A local average in the lattice gas on the square-kagome lattice with two types of bond

The infinite square-kagome lattice has sites A to F in each cell (x,y). With a bare letter meaning cell 0, the bonds of type 1 are the translates of A–C, A–F(0,−1), B–C(1,0), B–F(0,−1), C–D, C–E(−1,0), D–F and E–F; those of type 2 are the translates of A–B, A–D, B–E and D–E. Each site holds n = 0 or 1 particles. The Boltzmann weight has a factor (2/5)^(nᵢnⱼ) for each bond of type 1, 4^(nᵢnⱼ) for each bond of type 2 and 8^nᵢ for each site. Bound ⟨nᵢ⟩ on site A, averaged over the lattice's symmetries, in any periodic Gibbs state.

Bounds are rounded outwards (lower ones down, upper ones up), and the gaps between them come from the printed numbers.

Averaging over lattice symmetries keeps a state Gibbs. In a Gibbs state any finite set of free sites has Boltzmann probabilities given its boundary (the Dobrushin–Lanford–Ruelle equations), but the boundary's distribution is unknown. So any quantity's average lies between its least and greatest conditional mean, and terms that average to zero by symmetry may be added to it first. The tables give these conditional means, with one boundary state for each distinct row of means, and in each ⟨X⟩ is the wanted average.

Let site 0 = A be free, with the boundary 1 = C, 2 = F(0,−1), 3 = B, 4 = D. Take X = n₀ and Y = (n₃ + n₄)/2. By symmetry ⟨X⟩ = ⟨Y⟩.
boundary | odds 0:1 | X | Y | X + (20/31)(X − Y)
0000 | 1:8 | 8/9 | 0 | 1.462
0001 | 1:32 | 32/33 | 1/2 | 1.273
0011 | 1:128 | 128/129 | 1 | 0.987
0100 | 5:16 | 16/21 | 0 | 1.253
0101 | 5:64 | 64/69 | 1/2 | 1.203
0111 | 5:256 | 256/261 | 1 | 0.968
1100 | 25:32 | 32/57 | 0 | 0.924
1101 | 25:128 | 128/153 | 1/2 | 1.054
1111 | 25:512 | 512/537 | 1 | 5124/5549
X + (20/31)(X − Y) is least at 1111, so ⟨X⟩ ≥ 5124/5549. X is greatest at 0011, so ⟨X⟩ ≤ 128/129.

Let sites 0 = A and 1 = C be free, with the boundary 2 = F(0,−1), 3 = B, 4 = D, 5 = B(−1,0), 6 = E(−1,0). Take X = n₀, Y = (n₃ + n₄ + n₅ + n₆)/4, V = n₀n₂ and W = n₁n₄. By symmetry ⟨X⟩ = ⟨Y⟩ and ⟨V⟩ = ⟨W⟩.
boundary | odds 00:01:10:11 | X | Y | V | W | X + (31/21)(X − Y) + (2/55)(V − W) | X + (1/56)(X − Y) + (1/67)(V − W)
00000 | 5:40:40:128 | 56/71 | 0 | 0 | 0 | 1.953 | 0.803
00001 | 25:80:200:256 | 152/187 | 1/4 | 0 | 0 | 1.644 | 0.823
00011 | 125:160:1000:512 | 504/599 | 1/2 | 0 | 0 | 1.345 | 0.847
00100 | 25:80:800:1024 | 608/643 | 1/4 | 0 | 368/643 | 1.952 | 0.949
00101 | 125:160:4000:2048 | 0.955 | 1/2 | 0 | 0.349 | 1.614 | 0.958
00111 | 625:320:20000:4096 | 0.962 | 3/4 | 0 | 0.176 | 1.269 | 0.963
01000 | 5:40:160:512 | 224/239 | 1/4 | 0 | 0 | 1.952 | 0.950
01001 | 25:80:800:1024 | 608/643 | 1/2 | 0 | 0 | 1.603 | 0.954
01011 | 125:160:4000:2048 | 0.955 | 3/4 | 0 | 0 | 1.258 | 0.959
01100 | 25:80:3200:4096 | 0.9858 | 1/2 | 0 | 0.5642 | 1.682 | 0.986
01101 | 125:160:16000:8192 | 0.98836 | 3/4 | 0 | 0.34122 | 1.328 | 0.9875
01111 | 625:320:80000:16384 | 0.9903 | 1 | 0 | 0.1716 | 0.970 | 0.9876
10000 | 25:200:80:256 | 112/187 | 0 | 112/187 | 0 | 1.505 | 0.619
10001 | 125:400:400:512 | 304/479 | 1/4 | 304/479 | 0 | 1.226 | 0.651
10011 | 625:800:2000:1024 | 0.6797033 | 1/2 | 0.6797033 | 0 | 0.969696 | 0.693
10100 | 125:400:1600:2048 | 0.8742 | 1/4 | 0.8742 | 0.5866 | 1.806 | 0.890
10101 | 625:800:8000:4096 | 0.8946 | 1/2 | 0.8946 | 0.3621 | 1.496 | 0.910
10111 | 3125:1600:40000:8192 | 0.9107 | 3/4 | 0.9107 | 0.1850 | 1.174 | 0.924
11000 | 25:200:320:1024 | 448/523 | 1/4 | 448/523 | 0 | 1.783 | 0.880
11001 | 125:400:1600:2048 | 0.874 | 1/2 | 0.874 | 0 | 1.458 | 0.894
11011 | 625:800:8000:4096 | 0.8946 | 3/4 | 0.8946 | 0 | 1.141 | 0.911
11100 | 125:400:6400:8192 | 0.9653 | 1/2 | 0.9653 | 0.5684 | 1.667 | 0.980
11101 | 625:800:32000:16384 | 0.9714 | 3/4 | 0.9714 | 0.3450 | 1.321 | 0.985
11111 | 3125:1600:160000:32768 | 0.97608 | 1 | 0.97608 | 0.17402 | 0.970 | 0.98762
X + (31/21)(X − Y) + (2/55)(V − W) is least at 10011, so ⟨X⟩ ≥ 0.9696. X + (1/56)(X − Y) + (1/67)(V − W) is greatest at 11111, so ⟨X⟩ ≤ 0.9877.

Using every such identity gives a linear program for the boundary states' probabilities. Each row below adds one set of free sites, which replaces any that it contains. Gaps are relative to |⟨nᵢ⟩|, which is 0.986 at the last row's midpoint.
region added | unknowns | ⟨nᵢ⟩ ≥ | ⟨nᵢ⟩ ≤ | gap | time
each single site | 17 | 0.9787 | 0.9868 | 0.82% | <0.01 s
A, B | 27 | 0.9826 | 0.9867 | 0.42% | 0.01 s
A, C | 52 | 0.98610 | 0.98652 | 0.043% | 0.02 s
A, B, D | 52 | 0.98610 | 0.98652 | 0.043% | 0.03 s
B(−1,0), A, C | 56 | 0.98613 | 0.98651 | 0.039% | 0.02 s
A, B, D, E | 42 | 0.98613 | 0.98651 | 0.039% | 0.02 s
A, B, C, D, E | 56 | 0.986432 | 0.986500 | 0.0069% | 0.03 s
A, B, D, E, A(1,0), C(1,0) | 64 | 0.986476 | 0.986494 | 0.0018% | 0.05 s
A, B, D, E, A(1,0), C(1,0), D(1,0) | 72 | 0.986477 | 0.986494 | 0.0017% | 0.07 s
A, B, D, E, A(1,0), B(1,0), C(1,0), D(1,0) | 128 | 0.986477 | 0.986494 | 0.0017% | 0.3 s

In row 9, the range is [0.9677, 0.9897] from one region and its own symmetries alone, [0.9863, 0.9866] with identities between single sites and [0.9864, 0.9865] with those between pairs. With the weight (2/5)^(nᵢnⱼ) changed to w^(nᵢnⱼ), row 9 gives [0.9912, 0.9913] at w = 1/6, [0.9899, 0.9900] at w = 1/4, [0.9848, 0.9849] at w = 3/5 and [0.9872, 0.9873] at w = 3/4.